Classical Heisenberg spins on the edge-decorated honeycomb lattice, with J₁, J₂ and J₄

The infinite edge-decorated honeycomb lattice has sites (2,0), (0,2) of type A and (3,0), (1,1), (0,3) of type B, repeated with periods (2,2) and (−2,4), with metric R² = x² + xy + y². Each site has a classical unit vector S in three dimensions, and H = Σ J Sᵢ·Sⱼ, counting each pair once, with couplings labelled by symmetry class.

class | R² | example | pairs per site
1 | 1 | (2,0) to (1,1), A–B | 6/5
2 | 3 | (3,0) to (1,1), B–B | 6/5
4 | 7 | (0,2) to (3,0), A–B | 12/5

Bound the ground-state energy per site, E₀, for (J₁, J₂, J₄) = (−12, 4, 1), (−10, 4, −3), (8, 3, −1) and (3, −1, −1).

Decimal bounds are rounded outwards (lower ones down, upper ones up). Gaps come from the printed bounds.

The Luttinger–Tisza method relaxes |S| = 1 on every site to ⟨|S|²⟩ = 1 on average. The energy is then a quadratic form in Fourier modes, so E₀ ≥ min λ(k), where λ is the lowest eigenvalue of Λ = ½ Σ J e^(ik·r), summed over the separations r from one sublattice to another. Here k·r = ux + vy, and the sublattices are those of (0,2), (2,0), (1,1), (0,3) and (3,0). The nonzero upper entries are
Λ₁₃ = (1/2)J₁ e^(i(u−v)) + (1/2)J₄(e^(i(−u+3v)) + e^(i(−3u+v)))
Λ₁₄ = (1/2)J₁ e^(iv) + (1/2)J₄(e^(i(2u−3v)) + e^(i(−2u−v)))
Λ₁₅ = (1/2)J₁ e^(−iu) + (1/2)J₄(e^(i(3u−2v)) + e^(i(u+2v)))
Λ₂₃ = (1/2)J₁ e^(i(−u+v)) + (1/2)J₄(e^(i(3u−v)) + e^(i(u−3v)))
Λ₂₄ = (1/2)J₁ e^(−iv) + (1/2)J₄(e^(i(2u+v)) + e^(i(−2u+3v)))
Λ₂₅ = (1/2)J₁ e^(iu) + (1/2)J₄(e^(i(−u−2v)) + e^(i(−3u+2v)))
Λ₃₄ = J₂ cos(u−2v)
Λ₃₅ = J₂ cos(2u−v)
Λ₄₅ = J₂ cos(u+v)

Symmetric points of the zone, with some exact eigenvalues, are:
k₁ = (0°, 0°): −J₂ (×2), 0, and two more
k₂ = (60°, 0°): −J₂, and four more
k₃ = (60°, 30°): −J₂, and four more

For (−12, 4, 1), in terms of each class's mean C = ⟨Sᵢ·Sⱼ⟩, the energy per site is E = −(72/5)C₁ + (24/5)C₂ + (12/5)C₄ ≥ −108/5. A squared sum of the spins a, b, c, … of a cluster is never negative, and averaging it over the cluster's symmetry images constrains these means. Brackets give the classes of its pairs. Elaborate squares can do better than simple ones, but are listed only where they match the best bound from λ.
On the centred triangle a (2,−1), b (2,0), c (3,0), d (1,1) [ab, bc, bd in class 1; ac, ad, cd in 2], L₁ = ⟨|a − 2b + c + d|²⟩ = 7 − 12C₁ + 6C₂ ≥ 0.
On the 5-site cluster a (2,−1), b (2,0), c (3,0), d (1,1), e (0,2) [ab, bc, bd, de in 1; ac, ad, cd in 2; be in a further class 3, with R² = 4; ae, ce in 4], ⟨|a + b + c − 3d + 3e|²⟩ = 21 − 20C₁ − 10C₂ + 12C₄ + 6C₃ ≥ 0. On a (2,−1), b (2,0), c (3,0), d (1,1), e (0,2) [ab, bc, bd, de in 1; ac, ad, cd in 2; be in 3; ae, ce in 4], ⟨|2a − b + 2c − 2d + 3e|²⟩ = 22 − 16C₁ − 8C₂ + 24C₄ − 6C₃, so 11 − 8C₁ − 4C₂ + 12C₄ − 3C₃ ≥ 0. Adding these two with weights 1 and 2 cancels C₃ and leaves L₂ = 43 − 36C₁ − 18C₂ + 36C₄ ≥ 0. So E + 148/15 = L₁ + (1/15)L₂ ≥ 0.
In floating point, λ = −8.8841, −10.3027, −10.1655 at the symmetric points. The least found is −10.3114, at k = (56.4°, −2.4°). That is weaker than the bound so far. The eigenvector there would need |S|² in about the ratio 1 : 1 : 0.04 : 0.93 : 0.65 on the sublattices.
Lyons and Kaplan fix ⟨|S|²⟩ on each type of site, so a shift of Λ’s diagonal that sums to zero costs unit spins nothing. Adding 66/19 on A and −44/19 on B lifts the least λ to −9.8667, at k = (53.5°, −3.5°). This shift is not quite optimal. The eigenvector there would need |S|² = (0.9992, 0.9992, 2.0352, 0.0871, 0.8793) on the sublattices.
Coplanar spins at azimuth k·r + φ on the site at r (one φ for each sublattice), with k = (57.3°, 0°), φ = (0°, 0°, 0°, 0°, 0°), all at polar angle 90° (as whenever none is given), have C = (0.693494, 0.221400, −0.288688) and E ≤ −9.6164. Noncoplanar spins, optimized in the 30-site cell with periods (6,−6), (6,6) (directions not listed), have C = (0.66631, 0.16667, −0.42116) and E ≤ −9.8056. So −148/15 ≤ E₀ ≤ −9.8056. Relative to the size of the upper bound, the gaps were 120% (bonds) and 0.62% (squares).

For (−10, 4, −3), E = −12C₁ + (24/5)C₂ − (36/5)C₄ ≥ −24.
On (3,0), (1,1), (0,2) [bc in 1; ab in 2; ac in 4], ⟨|2c − a − b|²⟩ = 6 − 4C₁ + 2C₂ − 4C₄, so L₃ = 3 − 2C₁ + C₂ − 2C₄ ≥ 0.
On (2,0), (3,0), (1,1) [ab, ac in 1; bc in 2], ⟨|2a − b − c|²⟩ = 6 − 8C₁ + 2C₂, so L₄ = 3 − 4C₁ + C₂ ≥ 0. So E + 72/5 = (18/5)L₃ + (6/5)L₄ ≥ 0.
Here λ = −16, −5.1441, −8.1980 at the symmetric points. The least found is −16, at k₁. That is weaker than the bound so far. The eigenvector at (0°, 0°) would need |S|² = (3/2, 3/2, 2/3, 2/3, 2/3) on the sublattices.
Adding 48/5 on A and −32/5 on B lifts the least λ to −72/5, at k₁.
Collinear spins with k = (0°, 0°), φ = (0°, 0°, 0°, 0°, 0°) have C = (1, 1, 1) and E = −72/5. So E₀ = −72/5. The gaps were 67% (bonds) and 0 (squares).

For (8, 3, −1), E = (48/5)C₁ + (18/5)C₂ − (12/5)C₄ ≥ −78/5.
On the sites of L₁, L₅ = ⟨|a + 2b + c + d|²⟩ = 7 + 12C₁ + 6C₂ ≥ 0.
On a (2,−1), b (3,0), c (1,1), d (0,2) [cd in 1; ab, ac, bc in 2; ad, bd in 4], L₆ = ⟨|c + 2d − a − b|²⟩ = 7 + 4C₁ − 2C₂ − 8C₄ ≥ 0. So E + 7 = (7/10)L₅ + (3/10)L₆ ≥ 0.
Here λ = −4.9373, −7.0802, −7.0711 at the symmetric points. The least found is −7.1448, at k = (50.2°, −5.1°). That is weaker than the bound so far. The eigenvector there would need |S|² = (1.312, 1.312, 1.653, 0.039, 0.684) on the sublattices.
Adding 39/20 on A and −13/10 on B lifts the least λ to −6.9411, at k = (42.1°, −16.7°). A grid of N steps along each reciprocal period misses at most B(2π/N)²/8, where B sums bounds on Λ's second derivatives in those phases. With B = 59/9, the grid N = 8192 (refined only where needed, in interval arithmetic) has the least λ = −6.94108, and so proves E₀ ≥ −6.9411, in 10 s. The eigenvector there would need |S|² = (1.00, 1.00, 2.73, 0.09, 0.18) on the sublattices.
Coplanar spins with k = (0°, −63°), φ = (0°, 0°, 180°, 180°, 180°) have C = (−0.63599, 0.10673, 0.37383) and E ≤ −6.6184. Noncoplanar spins, optimized in the 20-site cell with periods (4,4), (−4,8) (directions not listed), have C = (−0.57735, 0, 0.57735) and E ≤ −6.9282. So −6.9411 ≤ E₀ ≤ −6.9282. The gaps were 125% (bonds), 1.0% (squares) and 0.19% (Lyons–Kaplan).

For (3, −1, −1), E = (18/5)C₁ − (6/5)C₂ − (12/5)C₄ ≥ −36/5.
On the sites of L₃, L₇ = ⟨|b + c − a|²⟩ = 3 + 2C₁ − 2C₂ − 2C₄ ≥ 0. So E + 41/10 = (1/8)L₅ + (3/40)L₆ + (9/10)L₇ ≥ 0.
Here λ = −2.5811, −3.7231, −3.5414 at the symmetric points. The least found is −3.7237, at k = (59°, −0.8°). With B = 31/9, the grids N = 8, 64, 8192 have the least λ = −3.6986, −3.7237, −3.72365, and so prove E₀ ≥ −3.97, −3.7279, −3.7237, in 0.6 s. The eigenvector there would need |S|² in about the ratio 0.65 : 0.65 : 1 : 0.19 : 0.29 on the sublattices.
Adding 27/50 on A and −9/25 on B lifts the least λ to −3.6945, at k = (59.2°, −0.7°). With B = 31/9, the grid N = 8192 has the least λ = −3.6945, and so proves E₀ ≥ −3.6946, in 0.6 s. The eigenvector there would need |S|² in about the ratio 0.63 : 0.63 : 0.004 : 1 : 0.89 on the sublattices.
Coplanar spins with k = (58.9°, 29.5°), φ = (0°, 19.2°, −170.4°, −170.4°, −170.4°) have C = (−0.73510, 0.35253, 0.18994) and E ≤ −3.5252. Noncoplanar spins, optimized in the 30-site cell with periods (6,−6), (6,6) (directions not listed), have C = (−0.66324, 0.16667, 0.42914) and E ≤ −3.6176. So −3.6946 ≤ E₀ ≤ −3.6176. The gaps were 99% (bonds), 13% (squares), 2.9% (Luttinger–Tisza) and 2.1% (Lyons–Kaplan).